Two-dimensional He in a cavity of radius 2.5, odd under reflection: a lower bound from the local energy, built term by term

Electrons 1 and 2 move in the xy plane around a fixed nucleus of charge 2. Their distances from it are a and b, and from each other u, and ∇ acts on the coordinates of both. A hard wall confines them to a ≤ 2.5 and b ≤ 2.5. E is the lowest level with orbital angular momentum 0 whose spatial wave function is odd under y → −y. In atomic units
  H = −∇²/2 + V, with V = −2/a − 2/b + 1/u.
A large variational calculation gives E ≈ −0.70154 (computed). The task is to prove a lower bound without a basis set.

The configurations are |a − b| ≤ u ≤ a + b, with a ≤ 2.5 and b ≤ 2.5. The cosines of the triangle's angles at 1, 2 and the nucleus are c₁ = (a² + u² − b²)/(2au), c₂ = (b² + u² − a²)/(2bu) and c = (a² + b² − u²)/(2ab). The Cartesian coordinates x₁, y₁, x₂, y₂ are measured from the nucleus. The lowest state is unique and has no nodes beyond those that its symmetry forces, so it is χ times a function of a, b and u that is symmetric in a and b, where χ = x₁y₂ − y₁x₂. As ∇²χ = 0, ∇²(χf) = χΔf, where Δf = ∇²f + 2∇χ·∇f/χ. Then
  |∇a|² = 1, |∇b|² = 1, |∇u|² = 2, ∇a·∇b = 0, ∇a·∇u = c₁, ∇b·∇u = c₂, Δa = 3/a, Δb = 3/b, Δu = 6/u.

The local energy of φ = χ exp(−S) is
  W = Hφ/φ = V + ΔS/2 − |∇S|²/2.
For any state ψ of this form, integration by parts gives ⟨ψ|H − W|ψ⟩ = ∫|∇ψ − ψ∇φ/φ|²/2 ≥ 0, so E ≥ inf W (Barta's inequality). Here S must be finite inside the region. It may have cusps, but no kink across a surface, which would add a delta function to W. W is concave in the coefficients of S, so optimizing them is a convex problem with one constraint for each configuration, and only a few constraints are active. Adding a multiple of f to S changes W at the rate Δf/2 − ∇S·∇f. It can raise the best bound by at most its coefficient times the sum of these rates, weighted by the active constraints' Lagrange multipliers. Limits are for ε → 0⁺. Where W diverges, the constraint is that its leading coefficient is not negative, and the rates are those of that coefficient. The rates use the printed coefficients. Multipliers and optimized values are only computed. The multipliers add up to 1, apart from those where W diverges, and negligible ones are left out. “Proved” means that W ≥ the bound, with its denominators cleared, was verified rigorously for all configurations by Bernstein subdivision. Proved bounds are rounded down, and the gaps and their percentages come from the bounds and E as printed.

Start with S = α(a + b) + βu + γ(ln(6.25 − a²) + ln(6.25 − b²)), for which
  W = (3α − 4)/(2a) + (3α − 4)/(2b) + (3β + 1)/u − β² − 4γ/(6.25 − a²) − 2γa²/(6.25 − a²)² − 4γ/(6.25 − b²) − 2γb²/(6.25 − b²)² − (α − 2γa/(6.25 − a²))²/2 − (α − 2γb/(6.25 − b²))²/2 − βc₁(α − 2γa/(6.25 − a²)) − βc₂(α − 2γb/(6.25 − b²)).
With γ = −0.4, β = −0.15 and α = 1.34, E ≥ −1.12 is proved, which leaves a gap of 0.42 to the computed E.
At the optimum, the active constraints are:
  (1) a = 1.73, b = 1.73, u = 1.87 (65° apart as seen from the nucleus): multiplier 1
  (2) a = 1 + ε, b = ε, u = 1 (electron 2 at the nucleus, in line on the same side of the nucleus): εW → 3α/2 − 2, multiplier 1.1
Constraint (1) lies on a = b, where
  W = −β²(4b² − u²)/(4b²) + (3α − 4)/b + (3β + 1)/u − 32γ/(25 − 4b²) − 64γb²/(25 − 4b²)² − (α + 0.5βu/b − 8γb/(25 − 4b²))².

Each new term comes from a scan of simple ones, with constants sized from the variational wave function. Every candidate in turn is added, with all the coefficients roughly optimized, and one is picked by how much of the gap it closes, with a penalty for a long Δf. The other candidates shown are sampled afterwards, favouring those that gain, but leaving out any that beat it or nearly tie. Pairs of the candidates shown are tried too, though some may be skipped. A pair is kept only if it looks clearly better than those tried that include the term picked and have no tiny coefficient. The search also tries dropping a term that it added earlier, or changing any constant in it. These tries are reported only when they are adopted.

Round 1. About 130 candidates are tried for a term δf, including these:
  f = au + bu, Δf = 6a/u + 3u/a + 6b/u + 3u/b + 2c₁ + 2c₂.
  f = (b − u)²/(3 + a) + (a − u)²/(3 + b).
  f = u²/(1 + a + b)², Δf = 16/(1 + a + b)² − 6u²/(a(1 + a + b)³) − 6u²/(b(1 + a + b)³) − 8u(c₁ + c₂)/(1 + a + b)³ + 12u²/(1 + a + b)⁴.
  f = ab/(a + b + u), Δf = 3a/(b(a + b + u)) + 3b/(a(a + b + u)) − a(5 + 2c₂)/(a + b + u)² − 6ab/(u(a + b + u)²) − b(5 + 2c₁)/(a + b + u)² + 4ab(2 + c₁ + c₂)/(a + b + u)³.
  f = u²/(5 + a + b), Δf = 16/(5 + a + b) − 3u²/(a(5 + a + b)²) − 3u²/(b(5 + a + b)²) − 4u(c₁ + c₂)/(5 + a + b)² + 4u²/(5 + a + b)³.
  f = ln(10 + a² + b²), Δf = 16/(10 + a² + b²) − 4a²/(10 + a² + b²)² − 4b²/(10 + a² + b²)².
With all the coefficients optimized again:
  f | rates at (1), (2) | weighted sum | best δ | bound
  au + bu | −2.0, 1.5 | −0.35 | no gain (meaning under about 1% of what is left to gain)
  (b − u)²/(3 + a) + (a − u)²/(3 + b) | 0.90, −0.75 | 0.075 | no gain
  u²/(1 + a + b)² | 0.19, −0.38 | −0.23 | no gain
  ab/(a + b + u) | −0.42, 0.75 | 0.41 | 0.31 | −0.99
  u²/(5 + a + b) | 0.27, −0.042 | 0.22 | 0.14 | −1.09
  ln(10 + a² + b²) | −0.28, 0 | −0.28 | −1.5 | −0.82
Keep ln(10 + a² + b²), so that S = α(a + b) + βu + γ(ln(6.25 − a²) + ln(6.25 − b²)) + δ ln(10 + a² + b²).
With δ = −1.5, γ = −0.9, β = −0.13 and α = 1.37, E ≥ −0.822 is proved, which leaves a gap of 0.12.
At the optimum, the active constraints are:
  (1) a = 0.97, b = 0.97, u = 1.75 (129° apart as seen from the nucleus): multiplier 0.59
  (2) a = 1.59, b = 0.35, u = 1.24 (in line on the same side of the nucleus): multiplier 0.22
  (3) a = 2.02, b = 2.02, u = 1.89 (56° apart as seen from the nucleus): multiplier 0.19

Round 2. About 130 candidates are tried for a term ηf, including these:
  f = abu/(5 + a + b + u)³.
  f = ab/(1 + a + b + u), Δf = 3a/(b(1 + a + b + u)) + 3b/(a(1 + a + b + u)) − a(5 + 2c₂)/(1 + a + b + u)² − 6ab/(u(1 + a + b + u)²) − b(5 + 2c₁)/(1 + a + b + u)² + 4ab(2 + c₁ + c₂)/(1 + a + b + u)³.
  f = ln(5 + a + b + u), Δf = 3/(a(5 + a + b + u)) + 3/(b(5 + a + b + u)) + 6/(u(5 + a + b + u)) − 2(2 + c₁ + c₂)/(5 + a + b + u)².
  f = a²/(10 + a + b + u) + b²/(10 + a + b + u).
With all the coefficients optimized again:
  f | rates at (1), (2), (3) | weighted sum | best η | bound
  abu/(5 + a + b + u)³ | −0.00074, 0.0066, −0.0077 | −0.00045 | −12 | −0.815
  ab/(1 + a + b + u) | −0.0018, 0.85, −0.78 | 0.038 | 0.077 | −0.816
  ln(5 + a + b + u) | −0.077, 0.51, −0.44 | −0.017 | −0.49 | −0.814
  a²/(10 + a + b + u) + b²/(10 + a + b + u) | 0.17, 0.034, −0.73 | −0.031 | −2.4 | −0.784
Keep a²/(10 + a + b + u) + b²/(10 + a + b + u), so that S = α(a + b) + βu + γ(ln(6.25 − a²) + ln(6.25 − b²)) + δ ln(10 + a² + b²) + η(a²/(10 + a + b + u) + b²/(10 + a + b + u)).
With η = −2.4, δ = 0.4, γ = −0.99, β = −0.16 and α = 1.346, E ≥ −0.786 is proved, which leaves a gap of 0.084.
At the optimum, the active constraints are:
  (1) a = 1.23, b = 1.23, u = 1.87 (99° apart as seen from the nucleus): multiplier 0.73
  (2) a = 1.3, b = 0.3, u = 1 (in line on the same side of the nucleus): multiplier 0.22
  (3) a = 2.2, b = 2.2, u = 3.6 (110° apart as seen from the nucleus): multiplier 0.05

Round 3. The term ln(10 + a² + b²) now adds little, as the others alone can reach −0.785.
Drop it, so that S = α(a + b) + βu + γ(ln(6.25 − a²) + ln(6.25 − b²)) + η(a²/(10 + a + b + u) + b²/(10 + a + b + u)).
With η = −1.9, γ = −0.98, β = −0.15 and α = 1.346, E ≥ −0.787 is proved, which leaves a gap of 0.085.
At the optimum, the active constraints are:
  (1) a = 1.14, b = 1.13, u = 1.76 (102° apart as seen from the nucleus): multiplier 0.7
  (2) a = 1.38, b = 0.31, u = 1.07 (in line on the same side of the nucleus): multiplier 0.21
  (3) a = 2.13, b = 2.13, u = 2.97 (88° apart as seen from the nucleus): multiplier 0.09

Round 4. About 130 candidates are tried for a term δf, including these:
  f = au/(1 + a + b + u) + bu/(1 + a + b + u).
  f = (a − b)²/(1 + a + b)³, Δf = 6(a − b)/(a(1 + a + b)³) − 6(a − b)/(b(1 + a + b)³) + 4/(1 + a + b)³ − 9(a − b)²/(a(1 + a + b)⁴) − 9(a − b)²/(b(1 + a + b)⁴) + 24(a − b)²/(1 + a + b)⁵.
  f = abu, Δf = 6ab/u + 3au/b + 3bu/a + 2ac₂ + 2bc₁.
  f = u²/(a + b), Δf = 16/(a + b) − 3u²/(a(a + b)²) − 3u²/(b(a + b)²) − 4u(c₁ + c₂)/(a + b)² + 4u²/(a + b)³.
  f = u², Δf = 16.
  f = au + bu.
  f = (a² − b²)², Δf = 8a² + 8b².
With all the coefficients optimized again:
  f | rates at (1), (2), (3) | weighted sum | best δ | bound
  au/(1 + a + b + u) + bu/(1 + a + b + u) | −0.18, 1.1, −2.1 | −0.084 | −0.23 | −0.770
  (a − b)²/(1 + a + b)³ | 0.057, −0.40, 0.014 | −0.043 | −0.13 | −0.782
  abu | 0.89, 5.0, −46 | −2.5 | −0.0051 | −0.780
  u²/(a + b) | −0.14, 4.1, −2.1 | 0.57 | 0.027 | −0.773
  u² | 0.63, 8.1, −19 | 0.43 | no gain
  au + bu | 0.34, 8.0, −29 | −0.69 | −0.0059 | −0.783
  (a² − b²)² | 10, −3.1, 36 | 9.6 | 0.0023 | −0.766
Keep (a² − b²)², so that S = α(a + b) + βu + γ(ln(6.25 − a²) + ln(6.25 − b²)) + η(a²/(10 + a + b + u) + b²/(10 + a + b + u)) + δ(a² − b²)².
With δ = 0.0023, η = −1.9, γ = −0.98, β = −0.147 and α = 1.357, E ≥ −0.768 is proved, which leaves a gap of 0.066.
At the optimum, the active constraints are:
  (1) a = 1.11, b = 1.11, u = 1.78 (107° apart as seen from the nucleus): multiplier 0.657
  (2) a = 1.63, b = 0.39, u = 1.24 (in line on the same side of the nucleus): multiplier 0.27
  (3) a = 2.24, b = 1.53, u = 2.97 (102° apart as seen from the nucleus): multiplier 0.07
  (4) a = 2.2, b = 2.2, u = 3.2 (93° apart as seen from the nucleus): multiplier 0.003

Round 5. About 120 candidates are tried for a term ζf, including these:
  f = a²/(1 + a + b + u) + b²/(1 + a + b + u).
  f = ab/(a + b + u).
  f = a³ + b³, Δf = 15a + 15b.
  f = ln(3 + a + u) + ln(3 + b + u), Δf = 3/(a(3 + a + u)) + 6/(u(3 + a + u)) − (3 + 2c₁)/(3 + a + u)² + 3/(b(3 + b + u)) + 6/(u(3 + b + u)) − (3 + 2c₂)/(3 + b + u)².
  f = a² + b², Δf = 16.
With all the coefficients optimized again:
  f | rates at (1), (2), (3), (4) | weighted sum | best ζ | bound
  a²/(1 + a + b + u) + b²/(1 + a + b + u) | 0.23, −0.51, −1.3, −1.7 | −0.083 | −0.17 | −0.757
  ab/(a + b + u) | −0.098, 0.85, −0.53, −1.0 | 0.13 | 0.21 | −0.750
  a³ + b³ | 6.2, 0.67, −51, −81 | 0.44 | no gain
  ln(3 + a + u) + ln(3 + b + u) | −0.32, 1.1, −1.6, −2.0 | −0.031 | no gain
  a² + b² | 1.7, 1.2, −17, −27 | 0.17 | 0.019 | −0.765
Keep ab/(a + b + u), so that S = α(a + b) + βu + γ(ln(6.25 − a²) + ln(6.25 − b²)) + η(a²/(10 + a + b + u) + b²/(10 + a + b + u)) + δ(a² − b²)² + ζab/(a + b + u).
With ζ = 0.2, δ = 0.0025, η = −1.5, γ = −0.96, β = −0.143 and α = 1.264, E ≥ −0.751 is proved, which leaves a gap of 0.049.
At the optimum, the active constraints are:
  (1) a = 0.83, b = 0.83, u = 1.42 (118° apart as seen from the nucleus): multiplier 0.58
  (2) a = 1.84, b = 0.5, u = 1.34 (in line on the same side of the nucleus): multiplier 0.17
  (3) a = 1.96, b = 0.93, u = 1.91 (73° apart as seen from the nucleus): multiplier 0.14
  (4) a = 2.04, b = 2.04, u = 2.32 (69° apart as seen from the nucleus): multiplier 0.11

Round 6. About 120 candidates are tried for a term κf, including these:
  f = a²b², Δf = 8a² + 8b².
  f = u²/(2 + u), Δf = 16/(2 + u) − 14u/(2 + u)² + 4u²/(2 + u)³.
  f = (a² − b²)²/(0.5 + u), Δf = 8a²/(0.5 + u) + 8b²/(0.5 + u) − 6(a² − b²)²/(u(0.5 + u)²) − 8ac₁(a² − b²)/(0.5 + u)² + 8bc₂(a² − b²)/(0.5 + u)² + 4(a² − b²)²/(0.5 + u)³.
  f = (b − u)³/(3 + a)² + (a − u)³/(3 + b)².
  f = 1/(5 + a + b + u), Δf = −3/(a(5 + a + b + u)²) − 3/(b(5 + a + b + u)²) − 6/(u(5 + a + b + u)²) + 4(2 + c₁ + c₂)/(5 + a + b + u)³.
  f = (a − b)²/(5 + a + b)³, Δf = 6(a − b)/(a(5 + a + b)³) − 6(a − b)/(b(5 + a + b)³) + 4/(5 + a + b)³ − 9(a − b)²/(a(5 + a + b)⁴) − 9(a − b)²/(b(5 + a + b)⁴) + 24(a − b)²/(5 + a + b)⁵.
With all the coefficients optimized again:
  f | rates at (1), (2), (3), (4) | weighted sum | best κ | bound
  a²b² | 2.6, 7.4, 0.20, −61 | −3.9 | −0.0027 | −0.742
  u²/(2 + u) | 0.19, 1.3, −0.39, −1.3 | 0.13 | 0.11 | −0.738
  (a² − b²)²/(0.5 + u) | 2.9, −23, −9.9, 12 | −2.3 | −0.0049 | −0.745
  (b − u)³/(3 + a)² + (a − u)³/(3 + b)² | −0.17, −0.64, −0.19, −0.13 | −0.25 | −0.053 | −0.741
  1/(5 + a + b + u) | −0.0017, −0.019, 0.030, 0.049 | 0.0054 | 1.4 | −0.746
  (a − b)²/(5 + a + b)³ | 0.0068, −0.013, −0.0019, 0.0027 | 0.0018 | 12 | −0.735
Keep (a − b)²/(5 + a + b)³, so that S = α(a + b) + βu + γ(ln(6.25 − a²) + ln(6.25 − b²)) + η(a²/(10 + a + b + u) + b²/(10 + a + b + u)) + δ(a² − b²)² + ζab/(a + b + u) + κ(a − b)²/(5 + a + b)³.
With κ = 12, ζ = 0.6, δ = 0.0029, η = −1.64, γ = −0.974, β = −0.127 and α = 1.202, E ≥ −0.737 is proved, which leaves a gap of 0.035.
At the optimum, the active constraints are:
  (1) a = 1.36, b = 0.77, u = 1.48 (83° apart as seen from the nucleus): multiplier 0.37
  (2) a = 0.96, b = 0.87, u = 1.38 (98° apart as seen from the nucleus): multiplier 0.35
  (3) a = 2.03, b = 0.82, u = 2.01 (77° apart as seen from the nucleus): multiplier 0.16
  (4) a = 2.1, b = 2.1, u = 1.9 (54° apart as seen from the nucleus): multiplier 0.07
  (5) a = 0.6, b = 0.6, u = 1.2 (in line on opposite sides of the nucleus): multiplier 0.05
  (6) a = 2 + ε, b = ε, u = 2 + 2ε (electron 2 at the nucleus, in line on opposite sides of the nucleus): εW → 3α/2 + 3ζ/4 − 3η/98 − 60κ/2401 − 2, multiplier 0.11
Constraint (5) lies on a = b, u = 2b, where
  W = (96α + 48β + 11ζ − 112)/(32b) + 8δb² + 8η/(10 + 4b) − 17ηb/(10 + 4b)² + 16ηb²/(10 + 4b)³ − 32γ/(25 − 4b²) − 64γb²/(25 − 4b²)² + 2κ/(5 + 2b)³ − (α + β + ζ/8 + 2ηb/(10 + 4b) − 4ηb²/(10 + 4b)² − 8γb/(25 − 4b²))².

Round 7. About 70 candidates are tried for a term νf, including these:
  f = abu/(10 + a + b + u)².
  f = ln(20 + a² + b² + u²), Δf = 4(160 + 7a² + 7b² + 4u²)/(20 + a² + b² + u²)².
  f = u²/(a + b).
  f = abu.
  f = a³ + b³.
With all the coefficients optimized again:
  f | rates at (1), (2), (3), (4), (5), (6) | weighted sum | best ν | bound
  abu/(10 + a + b + u)² | 0.0061, 0.0076, −0.012, −0.070, 0.015, 0.031 | 0.0023 | 1.4 | −0.733
  ln(20 + a² + b² + u²) | 0.16, 0.22, −0.32, −0.66, 0.30, 0 | 0.054 | 0.42 | −0.717
  u²/(a + b) | 0.97, 0.59, −0.27, 0.44, −2.4, −1.5 | 0.27 | 0.014 | −0.733
  abu | 2.3, 2.5, −2.3, −22, 3.1, 6 | 0.63 | 0.0032 | −0.733
  a³ + b³ | 5.2, 7.1, −15, −51, 6.4, 0 | −1.2 | −0.0030 | −0.733
Keep ln(20 + a² + b² + u²), so that S = α(a + b) + βu + γ(ln(6.25 − a²) + ln(6.25 − b²)) + η(a²/(10 + a + b + u) + b²/(10 + a + b + u)) + δ(a² − b²)² + ζab/(a + b + u) + κ(a − b)²/(5 + a + b)³ + ν ln(20 + a² + b² + u²).
With ν = 0.42, κ = 11, ζ = 0.54, δ = 0.0022, η = −1.9, γ = −0.974, β = −0.1864 and α = 1.209, E ≥ −0.7171 is proved, which leaves a gap of 0.016.
At the optimum, the active constraints are:
  (1) a = 1.22, b = 0.7, u = 1.21 (72° apart as seen from the nucleus): multiplier 0.67
  (2) a = 2.05, b = 1.12, u = 3.11 (157° apart as seen from the nucleus): multiplier 0.21
  (3) a = 1.97, b = 1.97, u = 2.62 (83° apart as seen from the nucleus): multiplier 0.08
  (4) a = 0.4, b = 0.4, u = 0.8 (in line on opposite sides of the nucleus): multiplier 0.04
  (5) a = 2 + ε, b = ε, u = 2 + 2ε (electron 2 at the nucleus, in line on opposite sides of the nucleus): εW → 3α/2 + 3ζ/4 − 3η/98 − 60κ/2401 − 2, multiplier 0.093

Round 8. About 20 candidates are tried for a term τf, including these:
  f = a²b².
  f = u².
  f = abu/(10 + a + b + u)².
  f = a² + b².
  f = u/(5 + a + b), Δf = 6/(u(5 + a + b)) − 2(c₁ + c₂)/(5 + a + b)² − 3u/(a(5 + a + b)²) − 3u/(b(5 + a + b)²) + 4u/(5 + a + b)³.
  f = a²u + b²u, Δf = 6a²/u + 6b²/u + 16u + 4ac₁ + 4bc₂.
With all the coefficients optimized again:
  f | rates at (1), (2), (3), (4), (5) | weighted sum | best τ | bound
  a²b² | 3.4, −6.0, −46, 0.99, 0 | −2.6 | −0.0012 | −0.7149
  u² | 4.8, −18, −8.8, 4.3, 0 | −1.1 | −0.0055 | −0.7141
  abu/(10 + a + b + u)² | 0.0105, −0.0384, −0.0713, 0.0167, 0.0306 | −0.0032 | −0.58 | −0.7158
  a² + b² | 2.7, −6.7, −12, 6.2, 0 | −0.31 | −0.012 | −0.7148
  u/(5 + a + b) | 0.134, −0.307, −0.126, 0.0768, −0.0612 | 0.013 | 0.12 | −0.7158
  a²u + b²u | 7.9, −32, −42, 7.0, 0 | −4.5 | −0.00081 | −0.7147
Keep u², so that S = α(a + b) + βu + γ(ln(6.25 − a²) + ln(6.25 − b²)) + η(a²/(10 + a + b + u) + b²/(10 + a + b + u)) + δ(a² − b²)² + ζab/(a + b + u) + κ(a − b)²/(5 + a + b)³ + ν ln(20 + a² + b² + u²) + τu².
With τ = −0.005, ν = 0.57, κ = 12, ζ = 0.57, δ = 0.0024, η = −2.04, γ = −0.9837, β = −0.1899 and α = 1.2071, E ≥ −0.7146 is proved, which leaves a gap of 0.013.

In all, S = 1.2071(a + b) − 0.1899u − 0.9837(ln(6.25 − a²) + ln(6.25 − b²)) − 2.04(a²/(10 + a + b + u) + b²/(10 + a + b + u)) + 0.0024(a² − b²)² + 0.57ab/(a + b + u) + 12(a − b)²/(5 + a + b)³ + 0.57 ln(20 + a² + b² + u²) − 0.005u²
gives E ≥ −0.7146. The gap is 3.1% of the first one. Optimized, all the terms give −0.7141, and leaving out one that was added earlier would give:
  without a²/(10 + a + b + u) + b²/(10 + a + b + u): −0.806
  without (a² − b²)²: −0.740
  without ab/(a + b + u): −0.756
  without (a − b)²/(5 + a + b)³: −0.735
  without ln(20 + a² + b² + u²): −0.727